A band-filling lower bound for the Hubbard model on the chain at n = 1/2

Spin-½ electrons move on an infinite one-dimensional lattice. The bonds are j–(j+1). Each site has two bonds.

  H = −Σ_bonds t T_ij + Σ_sites U d_i,

with T_ij = Σ_σ (c†_iσ c_jσ + h.c.), n_i = n_i↑ + n_i↓ and d_i = n_i↑ n_i↓. Here t = 1 and U = 12. There are n = 1/2 electrons per site, and e is the ground-state energy per site. How well does Pauli's principle for the Hubbard operators bound e?

Bounds are rounded outwards (lower ones down, upper ones up). Gaps and percentages come from the printed numbers.

All sites are equivalent, so a ground state averaged over lattice symmetries and spin rotations has ⟨n_iσ⟩ = 1/4. Split c_σ into ξ_σ = c_σ(1 − n_−σ) and η_σ = c_σ n_−σ. Their mean anticommutators are 3/4 and 1/4, with no cross term. On a site Σ_σ η†η = 2d and ξ†η = 0, so for any μ and λ, H − μN is a quadratic form in (ξ, η). Each level ε of the hopping matrix gives it the block [[ε − μ, ε − λ], [ε − λ, ε − μ + 6]]. Since 0 ≤ A†A ≤ {A, A†} for any sum A of these operators, the matching block of occupations lies between 0 and diag(3/4, 1/4). Its least energy f is the sum of the negative eigenvalues of that diagonal matrix times the form's block. They solve E² − τE + D = 0, with τ the product's trace and D its determinant. With both spins,
  e ≥ 0.5μ + 2 avg f(ε),
where avg is the mean over the levels.

The band is ε = −2 cos k. Let w sum the products of t over the walks of j steps from the origin to each site. By j:
    1: 1 on (−1), (1). Σw² = 2.
    2: 2 on (0); 1 on (−2), (2). Σw² = 6.
    3: 3 on (−1), (1); 1 on (−3), (3). Σw² = 20.
    4: 6 on (0); 4 on (−2), (2); 1 on (−4), (4). Σw² = 70.
    5: 10 on (−1), (1); 5 on (−3), (3); 1 on (−5), (5). Σw² = 252.
    6: 20 on (0); 15 on (−2), (2); 6 on (−4), (4); 1 on (−6), (6). Σw² = 924.
The moment M_j = avg ε^j is (−1)^j w at the start, and M_2j = Σw². So M_2 = 2, M_4 = 6, M_6 = 20 and M_8 = 70, and odd ones vanish.

A site's |t| add up to 2, so x = ε/2 lies in [−1, 1], and any polynomial p(x) ≤ f there gives a bound. It suffices that p ≤ 0, p ≤ τ and p² − τp + D ≥ 0, which exact root isolation confirms. The mean of x^j is M_j/2^j.
  μ = −0.5, λ = −2: τ = ε + 2, D = 0.5625ε − 0.140625, p = −0.5x² + 0.5x − 0.126, and −0.25 + 2(−0.126 − 0.5 × 0.5) gives e ≥ −1.0020.
  μ = −1.2, λ = −1.7: τ = ε + 2.7, D = 0.9375ε + 1.078125, p = −0.21x⁴ + 0.331x³ − 0.108x² − 0.018x − 0.002, and −0.6 + 2(−0.002 − 0.108 × 0.5 − 0.21 × 0.375) gives e ≥ −0.8695.
  μ = −1, λ = −1.7: τ = ε + 2.5, D = 0.8625ε + 0.770625, p = 0.337x⁶ − 0.221x⁵ − 0.624x⁴ + 0.635x³ − 0.09x² − 0.035x − 0.003, and −0.5 + 2(−0.003 − 0.09 × 0.5 − 0.624 × 0.375 + 0.337 × 0.3125) gives e ≥ −0.8534.
For the last, with each entry rounded from its exact value:
ε | τ | D | roots | f | p
−2 | 0.500 | −0.954 | −0.758, 1.258 | −0.758 | −0.759
−1.5 | 1.000 | −0.523 | −0.379, 1.379 | −0.379 | −0.380
−1 | 1.500 | −0.092 | −0.059, 1.559 | −0.059 | −0.114
−0.5 | 2.000 | 0.339 | 0.187, 1.813 | 0 | −0.012
0 | 2.500 | 0.771 | 0.360, 2.140 | 0 | −0.003
0.5 | 3.000 | 1.202 | 0.476, 2.524 | 0 | −0.010
1 | 3.500 | 1.633 | 0.554, 2.946 | 0 | −0.004
1.5 | 4.000 | 2.064 | 0.609, 3.391 | 0 | −0.002
2 | 4.500 | 2.496 | 0.648, 3.852 | 0 | −0.001

Upper bounds come from trial states. Uncorrelated sites, filled at random so as to minimize just the on-site terms, have energy 0. A Hartree–Fock state (local spins up to 0.25, a net spin of 0.25 per site) gives e ≤ −0.6366. Matrix-product states of bond dimension 16, 40 and 100 give e ≤ −0.6869, −0.6886 and −0.6888. A gap is the distance from a lower bound to −0.6888, relative to the energy 0.6888 gained over the uncorrelated sites.

Higher degrees use longer walks:
highest degree allowed | μ | λ | lower bound | gap | seconds
2 | −0.5 | −2 | −1.0020 | 45% | 0.3
4 | −1.2 | −1.7 | −0.8695 | 26% | 0.2
6 | −1 | −1.7 | −0.8534 | 24% | 0.2
8 | −1 | −1.67 | −0.8472 | 23% | 0.2
12 | −1.05 | −1.65 | −0.8392 | 22% | 0.3
16 | −1.07 | −1.64 | −0.8370 | 22% | 0.5
24 | −1.06 | −1.63 | −0.8352 | 21% | 0.8

Bounding the two parts of H separately gives −0.9026 for the free band (at degree 24) and 0 for the on-site term, a gap of 31%. The table's last row closes 32% of that. With λ = μ, so that no multiple of ξ†η = 0 is added to H − μ Σ c†c, degree 24 gives −0.8542 in place of −0.8352.

Anderson's bound instead spreads one cell of H − μN over equivalent terms of an operator h on the sites 0 1 2 3 4 5, numbered from 1, and takes its lowest level over all particle numbers. The best weights, at μ = −0.21, round to
  h = −0.18(T_12 + T_56)/2 − 0.5(T_23 + T_45)/2 − 0.32 T_34 + 0.77(d_1 + d_6)/2 + 4.06(d_2 + d_5)/2 + 7.17(d_3 + d_4)/2 − 0.02(n_1 + n_6)/2 + 0.07(n_2 + n_5)/2 + 0.16(n_3 + n_4)/2.
With 0, 1, 2, … electrons the lowest levels are about 0.00, −0.39, −0.570, −0.618, −0.615, −0.49, −0.16, 0.26, 0.72, 2.80, 4.90, 8.40, 12.42. The proved minimum gives e ≥ −0.6179 − 0.21 × 0.5 = −0.7229.
Below, U varies, and new upper bounds are from mean-field states.
U | separate parts | degree 24 | cluster | upper bound
3 | −0.9026 | −0.8478 | −0.8123 | −0.7211
6 | −0.9026 | −0.8401 | −0.7632 | −0.6366
12 | −0.9026 | −0.8352 | −0.7229 | −0.6888
24 | −0.9026 | −0.8324 | −0.6969 | −0.6366
48 | −0.9026 | −0.8308 | −0.6823 | −0.6366
The cluster beats the degree-24 bound in every row.

Result: −0.7229 ≤ e ≤ −0.6888, a gap of 5.0%. The lower bound comes from the cluster, as worked above. The best mean-field energy found, −0.6366, is too high by 0.0522 to 0.0863.